Exactly solvable pieces for the SU(3) Heisenberg model on the octahedral lattice

SU(3) spins, each with three colours, sit on the infinite octahedral lattice (corner-sharing octahedra, as the anions of a cubic perovskite). Its 3D cell has three sites (A1 to A3), and A2(−1,0,0) is A2 shifted by (−1,0,0) cells. Each cell's twelve bonds are equivalent, with J = 1: A1–A2, A1–A2(−1,0,0), A1–A2(0,0,1), A1–A2(−1,0,1), A1–A3, A1–A3(−1,0,0), A1–A3(0,1,0), A1–A3(−1,1,0), A2–A3, A2–A3(0,1,0), A2–A3(0,0,−1), A2–A3(0,1,−1).
H = Σ J Pᵢⱼ counts each bond once, and Pᵢⱼ swaps two sites' colours. Bound the ground-state energy per site, e.

Decimal bounds are rounded outwards (lower ones down, upper ones up). Gaps and percentages come from the printed numbers.

Let p be the mean of ⟨P⟩ over the bonds. There are 4 bonds per site, so e = 4p. An operator inequality on a small piece, averaged over its symmetry copies, constrains p in any state. Minimizing e under such constraints gives a lower bound. A piece's sites are numbered as listed. The sum C of all swaps within a set equals Σ (column − row) over the boxes of its Young diagram, which has at most three rows, and subsets' diagrams combine by the Littlewood–Richardson rule. Diagrams are given by row lengths, in the order of the C terms.

Single bonds allow −1 ≤ p ≤ 1, so e ≥ −4, with the optimum p = −1.

Stars.
(a) On the eight-arm star {A1, A2, A3, A2(−1,0,0), A2(0,0,1), A3(−1,0,0), A3(0,1,0), A2(−1,0,1), A3(−1,1,0)}, P₁₂+P₁₃+P₁₄+P₁₅+P₁₆+P₁₇+P₁₈+P₁₉ = C(1…9) − C(2…9) has minimum −2, at [4,4,1] [4,4] (C = 6, 8), [5,3,1] [5,3] (C = 8, 10), [6,2,1] [6,2] (C = 12, 14) and others, and next −1. Its eight bonds give 8p ≥ −2, which the last optimum's −8 violates.
By (a), e = (1/2)(8p) ≥ −1, now at p = −1/4.

Simplices gain nothing, as p = −1/4 still satisfies the one inequality kept for these pieces: 3p ≥ −3, from equal weights on the triangle {A1, A2, A3}.

Complete multipartite pieces.
(b) On the square {A1, A2, A3, A3(0,1,0)} (opposite corners first), P₁₃+P₁₄+P₂₃+P₂₄ = C(1…4) − C(3,4) − C(1,2) has minimum −2, at [2,1,1] [2] [1,1] (C = −2, 1, −1) and [2,2] [2] [2] (C = 0, 1, 1), up to swapping like groups of sites, and next 0, for example at [2,1,1] [1,1] [1,1] (C = −2, −1, −1). Its four bonds give 4p ≥ −2, which the last optimum's −1 satisfies.
They gain nothing, as p = −1/4 still satisfies the one inequality kept for these pieces.

Pieces with weighted inner bonds.
(c) On the 5-site piece {A1, A2(−1,0,0), A3, A2, A2(0,0,1)}, 2(P₃₄+P₃₅) + P₁₂+P₁₃+P₁₄+P₁₅ = C(1…5) − C(2…5) + 2C(3…5) − 2C(4,5) has minimum −4, at [2,2,1] [2,1,1] [1³] [1,1] (C = −2, −2, −3, −1), [2,2,1] [2,2] [2,1] [2] (C = −2, 0, 0, 1) and [3,1,1] [3,1] [2,1] [2] (C = 0, 2, 0, 1), and next −2. Its six bonds, counted with their weights, give 8p ≥ −4, which the last optimum's −2 satisfies.
They gain nothing, as p = −1/4 still satisfies both inequalities kept for these pieces. The other is −3p ≥ −3, from weights 1 (2–3) and −2 (1–2, 1–3) on the triangle {A1, A2, A3}.

Trial states give upper bounds.
A group of n sites, antisymmetrized in n colours, has P = −1 inside. Between groups of n and m sites with s colours in common, ⟨P⟩ = s/(nm).
Colour {A1} with 1 and {A2, A3} with 2,3, and repeat in every cell. Then p = (−1 + 8 × 0 + 3 × 1/2)/12 = 1/24, so e ≤ 1/6 < 0.1667.
Colour {A1, A2, A3} with 1,2,3, and repeat in every cell. Then p = (3 × (−1) + 9 × 1/3)/12 = 0, so e ≤ 0.
Random colours have e = 4/3, and the second state gains 4/3 on that.

Each row keeps the pieces above it, except in the last column. Gaps run from the exact fractions above to the 0 of the second state, relative to that gain.
pieces added | inequalities kept for these pieces (the strongest for each left side) | e ≥ | gap | e ≥ from these and single bonds
single bonds | 2 | −4.0000 | 300% | −4.0000
stars | 1 | −1.0000 | 75% | −1.0000
simplices | 1 | −1.0000 | 75% | −4.0000
complete multipartite pieces | 1 | −1.0000 | 75% | −2.0000
pieces with weighted inner bonds | 2 | −1.0000 | 75% | −2.0000
The last column also rests on:
  for complete multipartite pieces, e = (4p) ≥ −2
  for pieces with weighted inner bonds, e = (1/2)(8p) ≥ −2

So −1.0000 ≤ e ≤ 0.0000.

With unweighted pieces alone, the bound depends on the number of colours as follows:
colours | inequalities that decide | e ≥
2 | 3p ≥ 0 (triangle) | 0
3 | 8p ≥ −2 (eight-arm star) | −1
4 | 8p ≥ −3 (eight-arm star) | −3/2
5 | 8p ≥ −4 (eight-arm star) | −2
6 | 8p ≥ −5 (eight-arm star) | −5/2
8 | 8p ≥ −7 (eight-arm star) | −7/2